Cutting a C₁₄H₁₄ hydrocarbon with one hexagon into fragments: lower bounds in the Hubbard model

The molecule is C₁₄H₁₄, with the SMILES C=CC=CC=CC1=CC=CC(=C)C1=C. Its 14 carbons, numbered in that order, have one π orbital each, and the 14 bonds are 1–2–…–12, 13–14, 7–13 and 11–13. The Hamiltonian is H = −t Σ hᵢⱼ + U Σ nᵢ↑nᵢ↓, where hᵢⱼ = Σσ (c†ᵢσ cⱼσ + h.c.) hops along a bond. Here t = 1 and U = 2, so energies are in units of t.

We bound E₀, the lowest energy of this finite lattice model with 14 π electrons, using interacting pieces of at most six atoms.

Bounds are rounded outwards (lower ones down, upper ones up), unless marked “about”. Gaps and percentages come from the printed numbers.

From above, the best determinant found, which breaks spin symmetry with |n↑ − n↓| up to 0.68, gives −10.709 and a matrix-product state of bond dimension 200 gives E₀ ≤ −11.647, with a hopping energy of −16.3. For a lower bound, put xᵢ = nᵢ − 1 and qᵢ = xᵢ²/2. Since Σxᵢ = 0, the on-site terms equal 2Σqᵢ. If H is cut into pieces, E₀ is at least the sum of their lowest eigenvalues, each taken over all electron numbers N and spins S (Anderson's bound).

Start with the bonds. Each term is shared equally among those of the 14 pieces that contain it. Like pieces share a row.

piece | how many | N, S | energy ≥
−h₁₂ + 2q₁ + q₂ | 1 | 2, 0 | −1.38601
−h₂₃ + q₂ + q₃ | 6 | 2, 0 | −1.56156
−h₆₇ + q₆ + (2/3)q₇ | 3 | 2, 0 | −1.62628
−h₇,₁₃ + (2/3)(q₇ + q₁₃) | 2 | 2, 0 | −1.69426
−h₁₁,₁₂ + (2/3)q₁₁ + 2q₁₂ | 2 | 2, 0 | −1.44152

So E₀ ≥ −1.38601 − 6×1.56156 − 3×1.62628 − 2×1.69426 − 2×1.44152 = −21.90577. The pieces' ground states disagree: ⟨q₁₁⟩ is 0.171 in {11, 12} but 0.209 in {11, 13} (the trial state has 0.187). Moving a little of a term to the piece where it contributes the higher energy raises the sum.

The next table tunes the shares, then adds a free-electron piece that spans the whole graph (its minimum is −Σ|one-electron levels|), and then lets overlapping pieces trade terms Sᵢ·Sⱼ, xᵢxⱼ and longer hops that cancel in the sum. A piece that lies inside a larger one is dropped. A linking piece is a bond that those rings miss, with its neighbours if that makes at most six.

pieces | how many | atoms in each | equal | tuned | free piece | trades | gap/hopping energy | seconds
bonds | 14 | 2 | −21.906 | −21.862 | −15.522 | −15.522 | 24% | 3.1
stars (an atom and its neighbours) | 11 | 3–4 | −13.998 | −12.967 | −12.933 | −12.885 | 7.6% | 3.3
connected triples | 17 | 3 | −15.115 | −14.188 | −13.485 | −13.447 | 11% | 6.1
hexagons with linking pieces | 8 | 4–6 | −14.104 | −12.584 | −12.562 | −12.246 | 3.7% | 10
connected sets of four | 23 | 4 | −15.378 | −12.769 | −12.738 | −12.297 | 4.0% | 19
bonds with all their neighbours | 11 | 4–6 | −14.107 | −12.654 | −12.624 | −12.097 | 2.8% | 18

For the bonds with all their neighbours, the three steps remove 59%, 1% and 21% of the equal shares' gap. Without the free piece, the tuned bonds do worse than simply dropping U, which gives about −17.48.

Here is a whole certificate on the hexagons with linking pieces, with the shares from the column “tuned” rounded. A piece's slack is its mean in the trial state less its bound.

piece | copies | N, S | energy ≥ | slack
−(h₁₂ + h₂₃) − 0.3h₃₄ + 2(q₁ + q₂) + 1.4q₃ − 0.4q₄ | 1 | 4, 0 | −2.234 | 0.096
−0.1(h₃₄ + h₄₅) + 0.1q₃ + 0.2q₄ | 1 | 3, 1/2 | −0.222 | 0.033
−0.6h₃₄ − 0.7h₄₅ − 0.2h₅₆ + 0.5q₃ + 2q₄ + 1.1q₅ − 0.1q₆ | 1 | 4, 0 | −1.388 | 0.168
−0.2h₄₅ − 0.4h₅₆ − 0.1h₆₇ + 0.2q₄ + 0.7q₅ + 0.5q₆ − 0.1q₇ | 1 | 4, 0 | −0.717 | 0.086
−0.4(h₅₆ + h₇,₁₃) − 0.9h₆₇ − 0.6h₇₈ + 0.2q₅ + 1.6q₆ + 2q₇ + 0.3q₈ − 0.1q₁₃ | 1 | 4, 0 or 6, 0 | −2.022 | 0.266
−0.4h₇₈ − (h₈₉ + h₉,₁₀) − 0.3h₁₀,₁₁ + 0.1q₇ + 1.7q₈ + 2(q₉ + q₁₀) − 0.1q₁₁ | 1 | 4, 0 or 6, 0 | −2.430 | 0.155
−0.6h₇,₁₃ − 0.5h₁₁,₁₃ − h₁₃,₁₄ + 2.1q₁₃ + 2q₁₄ | 1 | tie, 3 to 5 electrons | −1.756 | 0.091
−0.7h₁₀,₁₁ − h₁₁,₁₂ − 0.5h₁₁,₁₃ + 2.1q₁₁ + 2q₁₂ | 1 | tie, 3 to 5 electrons | −1.868 | 0.095

So E₀ ≥ −2.234 − 0.222 − 1.388 − 0.717 − 2.022 − 2.430 − 1.756 − 1.868 = −12.637. The slacks add up to 0.990, which is this certificate's gap, and 27% of that lies in the piece on {5, 6, 7, 8, 13}. The best entry in the table of all the cuts gives −12.097 ≤ E₀ ≤ −11.647.